Sums of squares for the Kitaev chain in a field

Each cell n ∈ ℤ has two spins ½, with Pauli matrices (Xₙ, Yₙ, Zₙ) and (X′ₙ, Y′ₙ, Z′ₙ), and

H = Σₙ [−XₙX′ₙ − 0.5 Y′ₙYₙ₊₁ − Zₙ − Z′ₙ].

Bound the ground-state energy per cell, e, by writing H as a constant plus squares.

Bounds are rounded outwards (lower ones down, upper ones up), but values after ≈ are rounded to the nearest. Gaps come from the printed numbers.

Term by term, e ≥ −3.5. Anticommuting terms do better: (−X₁X′₁ − 0.5Y′₁Y₂ − Z′₁)² = 2.25, which leaves −Z₁, so e ≥ −1 − 1.5 = −2.5.

A square A†A has a nonnegative mean, and a Pauli string's lies in [−1, 1]. Write ≃ for equality once summed over translates.
A = 9 − 8Z₁ − 4X₁X′₁ has A†A = 161 − 144Z₁ − 72X₁X′₁.
B = 5 − 4Z′₁ − 2X₁X′₁ − 2Y′₁Y₂ has B†B = 49 − 40Z′₁ − 20X₁X′₁ − 20Y′₁Y₂.
The summand of H is then ≃ (1/144) A†A + (1/40) B†B − 1687/720, so e ≥ −1687/720 ≈ −2.3431.

A better choice:
C = 9 − 8Z₂ − 2Y′₁Y₂ − 4X₂X′₂ has C†C = 165 − 144Z₂ − 36Y′₁Y₂ − 72X₂X′₂ ≃ 165 − 144Z₁ − 72X₁X′₁ − 36Y′₁Y₂.
D = 9 − 8Z′₁ − 4X₁X′₁ − 2Y′₁Y₂ has D†D = 165 − 144Z′₁ − 72X₁X′₁ − 36Y′₁Y₂.
The summand of H is then ≃ (1/144) C†C + (1/144) D†D − 55/24, so e ≥ −55/24 ≈ −2.2917.

Matrix-product states of bond dimension χ give e ≤ −2.28589 (χ = 2) and −2.286047 (χ = 4 to 32). From its unrounded means, the best has ⟨C†C⟩ = 0.405 and ⟨D†D⟩ = 0.405. With their weights these contribute 0.00281 + 0.00281 = 0.00562, which up to rounding is its excess over −55/24. The best product state found has −2.000000, which puts the correlation energy at about 0.286047. Gaps to −2.286047 below are fractions of that.

A semidefinite program finds the best squares built from all strings, of limited length, in a window of sites (ordered 1, 1′, 2, …), with leftover terms of H bounded by their size:

most factors | most sites spanned | window | strings | e ≥ | gap | time
1 | 1 | 4 | 13 | −2.305 | 6.6% | 0.01 s
1 | 1 | 12 | 37 | −2.299 | 4.5% | 0.02 s
2 | 2 | 4 | 40 | −2.2913 | 1.8% | 0.02 s
2 | 2 | 10 | 112 | −2.286072 | 0.0087% | 0.2 s
2 | 3 | 6 | 100 | −2.28630 | 0.088% | 0.1 s
3 | 3 | 4 | 112 | −2.2913 | 1.8% | 0.06 s
3 | 3 | 6 | 208 | −2.28630 | 0.088% | 0.6 s
2 | 3 | 10 | 184 | −2.286050 | 0.0010% | 0.9 s

So −2.286050 ≤ e ≤ −2.286047. The lower bound comes from the row (2, 3, 10), by a separate certificate that is not printed. The row (2, 2, 10) falls from −2.286072 to −2.2874 when the squares may not use Yₙ anywhere, −2.2874 without Y′ₙ, −2.28669 without X′ₙ, −2.28669 without Xₙ, −2.286144 without ZₙX′ₙ, −2.286144 without XₙZ′ₙ, −2.286095 without YₙZ′ₙ and −2.286095 without ZₙY′ₙ. Other strings, which it uses no more than these, were not tested.

uncertified mean | best row's optimum | trial state
XₙX′ₙ | 0.429 | 0.429
Y′ₙYₙ₊₁ | 0.199 | 0.199
Zₙ | 0.879 | 0.879
Z′ₙ | 0.879 | 0.879